Three lower bounds compared for a linear-plus-quadratic potential in three dimensions

(a) A particle in three dimensions has H = −∇² + V with V = 2r² + 2r (ħ²/2m = 1). E₀ is its lowest energy with angular momentum ℓ = 1. Bound E₀ by a solvable potential, by a factorization and by Temple's inequality.
(b) As in (a), with V = 2r² + 4r.

Bounds are rounded outwards (lower ones down, upper ones up), and energy variances are rounded up. Gaps, percentages and ratios of misses come from the rounded numbers as printed.

(a) Writing ψ = rYf(r), with Y a spherical harmonic, makes f a radial function in 5 dimensions, with ∇²f = f″ + 4f′/r and weight r⁴.

The isotonic potential V₀ = 49r²/25 − 26/(25r²) has levels eₙ = (7/5)(4n + 21/5). Since
  r²(V − V₀ − 77/25) = r⁴/25 + 2r³ − 77r²/25 + 26/25 = (r − 1)²(r²/25 + 52r/25 + 26/25) ≥ 0
min–max gives E₀ ≥ 147/25 + 77/25 = 224/25.

For real W(r), integrating ‖f′ + Wf‖² by parts gives H = A†A + U, with A = d/dr + W and U = V + div W − W², where div W = W′ + 4W/r (it is enough to treat f that vanish near r = 0). As A†A ≥ 0, E₀ ≥ inf U, and a number lies under U if the difference can be written with no negative term. With W = br + a, U = (2 − b²)r² + (2 − 2ab)r + 5b − a² + 4a/r, and inf U is largest near a = 0.320 and b = 1.41. For W = 7r/5 + 3/10,
  div W = 7 + 6/(5r) and W² = 49r²/25 + 21r/25 + 9/100
  U = r²/25 + 29r/25 + 691/100 + 6/(5r)
  r(U − 93/10) = r³/25 + 29r²/25 − 239r/100 + 6/5 = (r − 1)²(r/25 + 471/400) + (1/16)(r − 3/5)² ≥ 0
so E₀ ≥ 93/10 = 9.3.

Let E₁ be the next level in this sector. The isotonic potential V₀ = 49r²/25 − 81/(100r²) has levels eₙ = (7/5)(4n + 22/5). Since
  r²(V − V₀ − 11/4) = r⁴/25 + 2r³ − 11r²/4 + 81/100 = (r − 1)²(r²/25 + 52r/25 + 281/1000) + (1089/1000)(r − 23/33)² ≥ 0
min–max gives E₁ ≥ 294/25 + 11/4 = 1451/100 > 29/2. If E₁ ≥ ρ, then (H − E₀)(H − ρ) ≥ 0, so a state of mean energy η < ρ and variance σ² gives Temple's bounds η − σ²/(ρ − η) ≤ E₀ ≤ η.

For f = (1 + 8r)φ with φ = e^(−3r), (H − 10)f = (16r³ + 18r² − 150r + 125 − 20/r)φ. Averaging over the normalized φ², ⟨rⁿ⁺¹⟩/⟨rⁿ⟩ = (n + 5)/6, so ⟨1/r²⟩ = 3, ⟨1/r⟩ = 3/2, ⟨r⟩ = 5/6, ⟨r²⟩ = 5/6, ⟨r³⟩ = 35/36, ⟨r⁴⟩ = 35/27, ⟨r⁵⟩ = 35/18 and ⟨r⁶⟩ = 175/54. Then
  ‖f‖² = ⟨64r² + 16r + 1⟩ = 160/3 + 40/3 + 1 = 203/3
  (f, (H − 10)f) = ⟨128r⁴ + 160r³ − 1182r² + 850r − 35 − 20/r⟩ = 4480/27 + 1400/9 − 985 + 2125/3 − 35 − 30 = −545/27
  ‖(H − 10)f‖² = ⟨256r⁶ + 576r⁵ − 4476r⁴ − 1400r³ + 26360r² − 38220r + 21625 − 5000/r + 400/r²⟩ = 22400/27 + 1120 − 52220/9 − 12250/9 + 65900/3 − 31850 + 21625 − 7500 + 1200 = 6155/27
so η = 10 + (−545/27)/(203/3) = 17725/1827 and σ² = (6155/27)/(203/3) − (545/1827)² < 3.28. Thus E₀ ≥ 17725/1827 − 3.28/(29/2 − 17725/1827) > 9.01.

So 9.30 ≤ E₀ ≤ 9.71, a gap of 4.3% of the height above the bottom of the well. Numerically (uncertified) E₀ ≈ 9.496. On the same scale the lower bounds 8.96, 9.30 and 9.01 miss it by 5.6%, 2.1% and 5.1%, and the upper by 2.3%. Here the factorization comes 0.486/0.196 ≈ 2.5 times closer than Temple's inequality.

(b) The isotonic potential V₀ = 49r²/25 − 26/(25r²) has levels eₙ = (7/5)(4n + 21/5). Since
  r²(V − V₀ − 24/5) = r⁴/25 + 4r³ − 24r²/5 + 26/25 = (r − 4/5)²(r²/25 + 65r/16 + 13/8) + 3r³/2000 + 247r²/5000 ≥ 0
min–max gives E₀ ≥ 147/25 + 24/5 = 267/25.

With W = br + a, U = (2 − b²)r² + (4 − 2ab)r + 5b − a² + 4a/r, and inf U is largest near a = 0.586 and b = 1.41. For W = 7r/5 + 3/5,
  div W = 7 + 12/(5r) and W² = 49r²/25 + 42r/25 + 9/25
  U = r²/25 + 58r/25 + 166/25 + 12/(5r)
  r(U − 57/5) = r³/25 + 58r²/25 − 119r/25 + 12/5 = (r − 1)²(r/25 + 12/5) ≥ 0
so E₀ ≥ 57/5 = 11.4.

With the same comparison to V₀ = 49r²/25 − 26/(25r²), min–max gives E₁ ≥ 287/25 + 24/5 = 407/25 > 16.

For f = (1 + 9r)φ with φ = e^(−3r), (H − 12)f = (18r³ + 38r² − 185r + 141 − 24/r)φ. Averaging over the normalized φ², ⟨rⁿ⁺¹⟩/⟨rⁿ⟩ = (n + 5)/6, so ⟨1/r²⟩ = 3, ⟨1/r⟩ = 3/2, ⟨r⟩ = 5/6, ⟨r²⟩ = 5/6, ⟨r³⟩ = 35/36, ⟨r⁴⟩ = 35/27, ⟨r⁵⟩ = 35/18 and ⟨r⁶⟩ = 175/54. Then
  ‖f‖² = ⟨81r² + 18r + 1⟩ = 135/2 + 15 + 1 = 167/2
  (f, (H − 12)f) = ⟨162r⁴ + 360r³ − 1627r² + 1084r − 75 − 24/r⟩ = 210 + 350 − 8135/6 + 2710/3 − 75 − 36 = −7/2
  ‖(H − 12)f‖² = ⟨324r⁶ + 1368r⁵ − 5216r⁴ − 8984r³ + 44077r² − 53994r + 28761 − 6768/r + 576/r²⟩ = 1050 + 2660 − 182560/27 − 78610/9 + 220385/6 − 44995 + 28761 − 10152 + 1728 = 15493/54
so η = 12 + (−7/2)/(167/2) = 1997/167 and σ² = (15493/54)/(167/2) − (7/167)² < 3.44. Thus E₀ ≥ 1997/167 − 3.44/(16 − 1997/167) > 11.10.

So 11.40 ≤ E₀ ≤ 11.96, a gap of 4.8% of the height above the bottom of the well. Numerically (uncertified) E₀ ≈ 11.742. On the same scale the lower bounds 10.68, 11.40 and 11.10 miss it by 9.0%, 2.9% and 5.5%, and the upper by 1.9%. Here the factorization comes 0.642/0.342 ≈ 1.9 times closer than Temple's inequality.